Concavity in a coupling for a lattice exciton on a square antiprism

The bonds ⟨ij⟩ are 1–2, 1–3, 1–7, 1–8, 2–3, 2–4, 2–8, 3–4, 3–5, 4–5, 4–6, 5–6, 5–7, 6–7, 6–8, 7–8. An electron hops with amplitude −t and a hole with −t′. They have energy U on the same site and V on bonded sites. Bound the lowest eigenvalue E(U) over the whole range given, and at its midpoint the ground-state mean O of dH/dU, which is the projector on sharing a site.
  (a) t = 2 on 1–2, 1–8, 2–3, 3–4, 4–5, 5–6, 6–7, 7–8 and 1 elsewhere; t′ = 3; V = −2; −11 ≤ U ≤ −5
  (b) t = 2; t′ = 3; V = 0; −6 ≤ U ≤ −2
  (c) t = 1; t′ = 2; V = −1; −11 ≤ U ≤ −5
  (d) t = 1; t′ = 4; V = −2; −14 ≤ U ≤ −10

Bounds are rounded outwards (lower ones down, upper ones up). Percentages come from the rounded numbers as printed.

(a) Let ψ depend on the particles' sites, in the order named. No off-diagonal element is positive, so by Perron–Frobenius some ground state is nonnegative and has every symmetry. Up to the site permutations (1 2 3 4 5 6 7 8) and (1 3)(4 8)(5 7), the amplitudes (with their weights) are ψ₁ on [1,1] (8), ψ₂ on [1,2] (16), ψ₃ on [1,3] (16), ψ₄ on [1,4] (16), ψ₅ on [1,5] (8). The weight w counts the configurations that share an amplitude. H is symmetric for the squared norm Σ wψ², and ⟨H⟩ = Σ wψ(Hψ)/Σ wψ². On the amplitudes, H acts as
  (Hψ)₁ = Uψ₁ − 10ψ₂ − 8ψ₃
  (Hψ)₂ = −5ψ₁ − 6ψ₂ − 5ψ₃ − 4ψ₄
  (Hψ)₃ = −4ψ₁ − 5ψ₂ − 2ψ₃ − 5ψ₄ − 4ψ₅
  (Hψ)₄ = −4ψ₂ − 5ψ₃ − 4ψ₄ − 5ψ₅
  (Hψ)₅ = −8ψ₃ − 10ψ₄

For any positive ψ, the lowest level is a weighted average of the entry-by-entry ratios Hψ/ψ, as the overlap of ψ with that nonnegative ground state shows. So the least ratio is a lower bound (Barta). Barta's bound at the two ends:
  at U = −11, ψ = (36, 22, 20, 15, 15) gives Hψ = (−776, −472, −429, −323, −310) and E ≥ −194/9 ≥ −21.56
  at U = −5, ψ = (59, 50, 47, 40, 39) gives Hψ = (−1171, −990, −936, −790, −776) and E ≥ −936/47 ≥ −19.92
A minimum of linear functions is concave, so in between E lies above the chord through these bounds: E ≥ −18.557 + 0.273U, with its left end kept and its slope rounded down.

The trial state (15, 11, 10, 8, 8) gives
  E ≤ [−22800 − 39248 − 33120 − 21248 − 10240 + (1800)U]/(1800 + 1936 + 1600 + 1024 + 512) = (−126656 + 1800U)/6872,
so −20.741 ≤ E(−8) ≤ −20.52. The midpoint's ground state is a trial state at both ends, so E(midpoint ± s) ≤ E(midpoint) ± sO. Thus (−19.92 + 20.52)/3 ≤ O ≤ (−20.52 + 21.56)/3, or 0.200 ≤ O ≤ 0.347. Numerically (uncertified) E(−8) ≈ −20.528 and O ≈ 0.266, so the range is 55% of |O|.

(b) Now
  (Hψ)₁ = Uψ₁ − 10ψ₂ − 10ψ₃
  (Hψ)₂ = −5ψ₁ − 5ψ₂ − 5ψ₃ − 5ψ₄
  (Hψ)₃ = −5ψ₁ − 5ψ₂ − 5ψ₄ − 5ψ₅
  (Hψ)₄ = −5ψ₂ − 5ψ₃ − 5ψ₄ − 5ψ₅
  (Hψ)₅ = −10ψ₃ − 10ψ₄

Barta's bound at the two ends:
  at U = −6, ψ = (50, 38, 37, 34, 34) gives Hψ = (−1050, −795, −780, −715, −710) and E ≥ −780/37 ≥ −21.09
  at U = −2, ψ = (35, 32, 32, 31, 31) gives Hψ = (−710, −650, −645, −630, −630) and E ≥ −630/31 ≥ −20.33
The chord gives E ≥ −19.95 + 0.19U.

The trial state (13, 11, 11, 10, 10) gives
  E ≤ [−22880 − 39600 − 38720 − 33600 − 16800 + (1352)U]/(1352 + 1936 + 1936 + 1600 + 800) = (−151600 + 1352U)/7624,
so −20.710 ≤ E(−4) ≤ −20.59. The ends then give (−20.33 + 20.59)/2 ≤ O ≤ (−20.59 + 21.09)/2, or 0.130 ≤ O ≤ 0.250. Numerically E(−4) ≈ −20.600 and O ≈ 0.179, so the range is 67% of |O|.

(c) Now
  (Hψ)₁ = Uψ₁ − 6ψ₂ − 6ψ₃
  (Hψ)₂ = −3ψ₁ − 4ψ₂ − 3ψ₃ − 3ψ₄
  (Hψ)₃ = −3ψ₁ − 3ψ₂ − ψ₃ − 3ψ₄ − 3ψ₅
  (Hψ)₄ = −3ψ₂ − 3ψ₃ − 3ψ₄ − 3ψ₅
  (Hψ)₅ = −6ψ₃ − 6ψ₄

Barta's bound at the two ends:
  at U = −11, ψ = (36, 15, 14, 9, 9) gives Hψ = (−570, −237, −221, −141, −138) and E ≥ −95/6 ≥ −15.84
  at U = −5, ψ = (58, 42, 40, 33, 33) gives Hψ = (−782, −561, −538, −444, −438) and E ≥ −391/29 ≥ −13.49
The chord gives E ≥ −11.539 + 0.391U, with its left end kept and its slope rounded down.

The trial state (13, 7, 7, 5, 5) gives
  E ≤ [−8736 − 11536 − 10864 − 5760 − 2880 + (1352)U]/(1352 + 784 + 784 + 400 + 200) = (−39776 + 1352U)/3520,
so −14.667 ≤ E(−8) ≤ −14.37. The ends then give (−13.49 + 14.37)/3 ≤ O ≤ (−14.37 + 15.84)/3, or 0.293 ≤ O ≤ 0.490. Numerically E(−8) ≈ −14.379 and O ≈ 0.391, so the range is 50% of |O|.

(d) Now
  (Hψ)₁ = Uψ₁ − 10ψ₂ − 10ψ₃
  (Hψ)₂ = −5ψ₁ − 7ψ₂ − 5ψ₃ − 5ψ₄
  (Hψ)₃ = −5ψ₁ − 5ψ₂ − 2ψ₃ − 5ψ₄ − 5ψ₅
  (Hψ)₄ = −5ψ₂ − 5ψ₃ − 5ψ₄ − 5ψ₅
  (Hψ)₅ = −10ψ₃ − 10ψ₄

Barta's bound at the two ends:
  at U = −14, ψ = (28, 15, 14, 10, 10) gives Hψ = (−682, −365, −343, −245, −240) and E ≥ −49/2 = −24.5
  at U = −10, ψ = (30, 20, 19, 15, 15) gives Hψ = (−690, −460, −438, −345, −340) and E ≥ −438/19 ≥ −23.06
The chord gives E ≥ −19.46 + 0.36U.

The trial state (12, 7, 7, 5, 5) gives
  E ≤ [−13440 − 18928 − 17808 − 9600 − 4800 + (1152)U]/(1152 + 784 + 784 + 400 + 200) = (−64576 + 1152U)/3320,
so −23.780 ≤ E(−12) ≤ −23.61. The ends then give (−23.06 + 23.61)/2 ≤ O ≤ (−23.61 + 24.5)/2, or 0.275 ≤ O ≤ 0.445. Numerically E(−12) ≈ −23.625 and O ≈ 0.346, so the range is 49% of |O|.